Six quantum particles joined as a network of 8 bonds: bounds from springs

Six distinguishable particles of mass 1 move in the three-dimensional continuum at zero total momentum. They are bonded along 12, 15, 23, 26, 34, 45, 46, 56, and H = Σpᵢ²/2mᵢ + Σ_bonds v(r), with ħ = 1. Bound the ground-state energy E for v = −1/r and v = r.

Bounds are rounded outwards (lower ones down, upper ones up), and the constants in their formulas in the safe direction. Percentages come from the printed numbers.

If the kinetic energy is at least Σap², with each p conjugate to its bond, then E is at least the sum of the lowest levels e(a) of ap² + v. The naive split divides each particle's 1/2m equally among its bonds. Any springs kr²/2 on the bonds give a split that wastes nothing: if their ground state has ⟨r²⟩ = (3/2)D on a bond, then a = kD²/2 and p = Σₗ⟨rₗ·r⟩pₗ/⟨r²⟩ (optimized Hall–Post). In the tables D, a and e are rounded down in turn, and sums count each bond of a row. For k = 1 the normal modes' z = ω² solve (z − 2)(z − 3)(z − 5)(z² − 6z + 7) = 0, and are 1.59, 2, 3, 4.41, 5, so Σω = ΣD ≈ 8.743.
bonds | naive a | D | a
12, 23 | 1/4 + 1/6 = 5/12 | 1.142179 | 0.652286
15, 34 | 1/4 + 1/6 = 5/12 | 1.143029 | 0.653257
26 | 1/6 + 1/6 = 1/3 | 1.067689 | 0.569979
45 | 1/6 + 1/6 = 1/3 | 1.045107 | 0.546124
46, 56 | 1/6 + 1/6 = 1/3 | 1.029699 | 0.530140

For v = −1/r, scaling gives e(a) = −0.25/a. The best springs obey k ∝ 1/D^(3/2), solved by iteration (0.05 s) and rounded.
bond | naive e | e at k = 1 | tuned k | D | a | e
12 (×2) | −0.6000 | −0.3833 | 0.7 | 1.3412 | 0.6295 | −0.3972
15 (×2) | −0.6000 | −0.3827 | 0.71 | 1.3254 | 0.6236 | −0.4009
26 | −0.7500 | −0.4387 | 0.86 | 1.1665 | 0.5851 | −0.4273
45 | −0.7500 | −0.4578 | 0.96 | 1.0842 | 0.5642 | −0.4432
46 (×2) | −0.7500 | −0.4716 | 1 | 1.0567 | 0.5583 | −0.4478
Summing over bonds gives E ≥ −5.4000 (naive), −3.3717 (k = 1) and −3.3623 (tuned k). Parabolas α + 0.0633 kr²/2 that touch v lie above it, so envelope theory gives Σα + (3/2)Σω ≤ −4.4820 + 11.8763 × √0.0633, and E ≤ −1.4939. A Gaussian with variances sD has ⟨H⟩ ≤ 2.9691/s − 5.8212/√s, so E ≤ −2.8532 at s = 1.04. Write it as exp(−ρ²/4s). Any function of this hyperradius ρ sees at most −0.79176∇² − 21.395/ρ in 15 dimensions, the operator that reproduces those terms, so E ≤ −2.9496. A sum of 50 Gaussians reaches −3.1402 (10 s).
Thus −3.3623 ≤ E ≤ −3.1402. Relative to the best upper bound, the three splits fall short by 72%, 7.4% and 7.1%, and the envelope misses by 52%. Tuning the springs closes 4% of the gap left at k = 1.

For v = r, scaling gives e(a) ≥ 2.3381 a^(1/3). The best springs obey k ∝ 1/√D, solved by iteration (0.05 s) and rounded.
bond | naive e | e at k = 1 | tuned k | D | a | e
12 (×2) | 1.746 | 2.027725 | 0.94 | 1.174510 | 0.648352 | 2.023640
15 (×2) | 1.746 | 2.028730 | 0.94 | 1.173761 | 0.647525 | 2.022779
26 | 1.621 | 1.938575 | 0.98 | 1.082299 | 0.573971 | 1.943090
45 | 1.621 | 1.911144 | 0.99 | 1.053279 | 0.549151 | 1.914668
46 (×2) | 1.621 | 1.892314 | 1 | 1.034746 | 0.535349 | 1.898491
Summing over bonds gives E ≥ 13.468 (naive), 15.747257 (k = 1) and 15.747578 (tuned k). Parabolas α + 0.745 kr²/2 that touch v lie above it, so envelope theory gives Σα + (3/2)Σω ≤ 5.561 + 12.882 × √0.745, and E ≤ 16.680. A Gaussian with variances sD has ⟨H⟩ ≤ 3.2204/s + 13.461 √s, so E ≤ 15.793 at s = 0.612. Functions of its hyperradius see at most −0.85878∇² + 3.5340 ρ in 15 dimensions, so E ≤ 15.782. A sum of 50 Gaussians reaches 15.764 (13 s).
Thus 15.747578 ≤ E ≤ 15.764. Relative to the best upper bound, the three splits fall short by 15%, 0.11% and 0.10%, and the envelope misses by 5.8%. Tuning the springs closes 2% of the gap left at k = 1.